Chiral 6-state clock chain, with J₁, J₂ and D₁

An infinite chain has angles φ that are multiples of 60°. The energy is the sum over i of w = J₁·2cos(φᵢ − φᵢ₋₁) + J₂·2cos(φᵢ − φᵢ₋₂) + D₁·2cos(φᵢ − φᵢ₋₁ − 60°). Bound the least energy per site, E₀, over all sequences, for (J₁, J₂, D₁) = (−1, 1, 1), (1, −1, −2) and (3, −1, −6).

Only the turns φᵢ − φᵢ₋₁ matter. Write each as a digit, in units of 60°. A sequence is a walk v → v′ on 6 states, the last symbol, and w(x) is the cost of appending x. For any function u, u(v′) − u(v) telescopes, so E₀ ≥ min [w + u(v′) − u(v)] over all steps. Any cycle's mean cost is an upper bound, and the best u reaches the minimum mean cycle.

For (−1, 1, 1), no step is cheaper than appending 5 to 4, so E₀ ≥ −1 − 2 − 1 = −4. Let fₖ(v) = min [w + fₖ₋₁(v′)], with f₀ = 0, be the least cost of k steps from v.

v | w(0) | w(1) | w(2) | w(3) | w(4) | w(5) | f₁ | f₂ | f₃ | f₄
0 | 1 | 2 | 1 | −1 | −2 | −1 | −2 | −6 | −9 | −13
1 | 0 | 0 | 0 | 0 | 0 | 0 | 0 | −4 | −7 | −11
2 | −2 | −1 | 1 | 2 | 1 | −1 | −2 | −4 | −8 | −11
3 | −3 | 0 | 3 | 3 | 0 | −3 | −3 | −6 | −10 | −13
4 | −2 | 2 | 4 | 2 | −2 | −4 | −4 | −7 | −11 | −14
5 | 0 | 3 | 3 | 0 | −3 | −3 | −3 | −7 | −10 | −14

Cutting the walk into free pieces of k steps gives E₀ ≥ min fₖ/k = −4, −7/2, −11/3, −7/2. Karp's algorithm finds the cycle (45), which gives E₀ ≤ −7/2, leaving gaps of 7.7%, 0, 2.6%, 0. Gaps are relative to the full range of the energy per site, from the minimum to the maximum mean cycle, 13/2. Take u = min [fₖ + (7/2)k] over k = 0 to 4. Then no excess Δ = w + u(v′) − u(v) + 7/2 is negative:

v | u | Δ(0) | Δ(1) | Δ(2) | Δ(3) | Δ(4) | Δ(5)
0 | 0 | 9/2 | 11/2 | 9/2 | 5/2 | 1 | 5/2
1 | 0 | 7/2 | 7/2 | 7/2 | 7/2 | 3 | 7/2
2 | 0 | 3/2 | 5/2 | 9/2 | 11/2 | 4 | 5/2
3 | 0 | 1/2 | 7/2 | 13/2 | 13/2 | 3 | 1/2
4 | −1/2 | 2 | 6 | 8 | 6 | 3/2 | 0
5 | 0 | 7/2 | 13/2 | 13/2 | 7/2 | 0 | 1/2

Δ vanishes along 5 → 4 → 5, which repeats (45), so E₀ = (−4J₂ − 3D₁)/2 = −7/2. No other cycle ties. A cheapest fault, …(45) 5 (45)…, pays 1/2 on 5 → 5. Now vary J₂ alone. As E₀ is concave, certificates at the crossings and limits (not shown) prove the whole table.

a ground state | E₀ | range
(0) | 2J₂ − 1 | J₂ ≤ −1/2
(05) | (2J₂ − 3)/2 | −1/2 ≤ J₂ ≤ −1/4
(5) | −2 − J₂ | −1/4 ≤ J₂ ≤ 1/2
(45) | (−3 − 4J₂)/2 | J₂ ≥ 1/2

For (1, −1, −2), no step is cheaper than appending 2 to 4, so E₀ ≥ −1 − 2 − 2 = −5.

v | w(0) | w(1) | w(2) | w(3) | w(4) | w(5) | f₁ | f₂ | f₃ | f₄
0 | −2 | −4 | −2 | 2 | 4 | 2 | −4 | −6 | −9 | −11
1 | −1 | −2 | −1 | 1 | 2 | 1 | −2 | −5 | −7 | −10
2 | 1 | −1 | −2 | −1 | 1 | 2 | −2 | −5 | −7 | −10
3 | 2 | −2 | −4 | −2 | 2 | 4 | −4 | −6 | −9 | −11
4 | 1 | −4 | −5 | −1 | 4 | 5 | −5 | −7 | −10 | −12
5 | −1 | −5 | −4 | 1 | 5 | 4 | −5 | −7 | −10 | −12

So E₀ ≥ min fₖ/k = −5, −7/2, −10/3, −3. Karp's algorithm finds the cycle (01), which gives E₀ ≤ −5/2, leaving gaps of 33%, 13%, 11%, 6.7%. Gaps are relative to the full range, 15/2. Take u = min [fₖ + (5/2)k] over k = 0 to 4. Then no excess Δ = w + u(v′) − u(v) + 5/2 is negative:

v | u | Δ(0) | Δ(1) | Δ(2) | Δ(3) | Δ(4) | Δ(5)
0 | −3/2 | 1/2 | 0 | 2 | 9/2 | 11/2 | 7/2
1 | 0 | 0 | 1/2 | 3/2 | 2 | 2 | 1
2 | 0 | 2 | 3/2 | 1/2 | 0 | 1 | 2
3 | −3/2 | 9/2 | 2 | 0 | 1/2 | 7/2 | 11/2
4 | −5/2 | 9/2 | 1 | 0 | 5/2 | 13/2 | 15/2
5 | −5/2 | 5/2 | 0 | 1 | 9/2 | 15/2 | 13/2

Δ vanishes along 1 → 0 → 1, which repeats (01), so E₀ = (3J₁ + 2J₂ + 3D₁)/2 = −5/2. The only other such cycle, (23), shares no state with it, so there is no residual entropy. Now vary J₂ alone.

a ground state | E₀ | range
(0) | 2J₂ | J₂ ≤ −3/2
(01) | (2J₂ − 3)/2 | −3/2 ≤ J₂ ≤ −3/4
(1) | −3 − J₂ | −3/4 ≤ J₂ ≤ 0
(12) | −3 − 2J₂ | J₂ ≥ 0

For (3, −1, −6), no step is cheaper than appending 2 to 4, so E₀ ≥ −3 − 2 − 6 = −11.

v | w(0) | w(1) | w(2) | w(3) | w(4) | w(5) | f₁ | f₂ | f₃ | f₄
0 | −2 | −10 | −8 | 2 | 10 | 8 | −10 | −18 | −26 | −34
1 | −1 | −8 | −7 | 1 | 8 | 7 | −8 | −16 | −24 | −32
2 | 1 | −7 | −8 | −1 | 7 | 8 | −8 | −16 | −24 | −32
3 | 2 | −8 | −10 | −2 | 8 | 10 | −10 | −18 | −26 | −34
4 | 1 | −10 | −11 | −1 | 10 | 11 | −11 | −19 | −27 | −35
5 | −1 | −11 | −10 | 1 | 11 | 10 | −11 | −19 | −27 | −35

So E₀ ≥ min fₖ/k = −11, −19/2, −9, −35/4. Karp's algorithm finds the cycle (1), which gives E₀ ≤ −8, leaving gaps of 16%, 7.9%, 5.3%, 3.9%. Gaps are relative to the full range, 19. Take u = min [fₖ + 8k] over k = 0 to 4. Then no excess Δ = w + u(v′) − u(v) + 8 is negative:

v | u | Δ(0) | Δ(1) | Δ(2) | Δ(3) | Δ(4) | Δ(5)
0 | −2 | 6 | 0 | 2 | 10 | 17 | 15
1 | 0 | 5 | 0 | 1 | 7 | 13 | 12
2 | 0 | 7 | 1 | 0 | 5 | 12 | 13
3 | −2 | 10 | 2 | 0 | 6 | 15 | 17
4 | −3 | 10 | 1 | 0 | 8 | 18 | 19
5 | −3 | 8 | 0 | 1 | 10 | 19 | 18

Δ vanishes along 1 → 1, which repeats (1), so E₀ = J₁ − J₂ + 2D₁ = −8. The only other such cycle, (2), shares no state with it, so there is no residual entropy. Now vary D₁ alone.

a ground state | E₀ | range
(1) | 4 + 2D₁ | D₁ ≤ −6
(2) | D₁ − 2 | −6 ≤ D₁ ≤ −7/2
(23) | −11/2 | −7/2 ≤ D₁ ≤ −5/2
(3) | −8 − D₁ | −5/2 ≤ D₁ ≤ 5
(34) | (−11 − 3D₁)/2 | 5 ≤ D₁ ≤ 7
(4) | −2 − 2D₁ | D₁ ≥ 7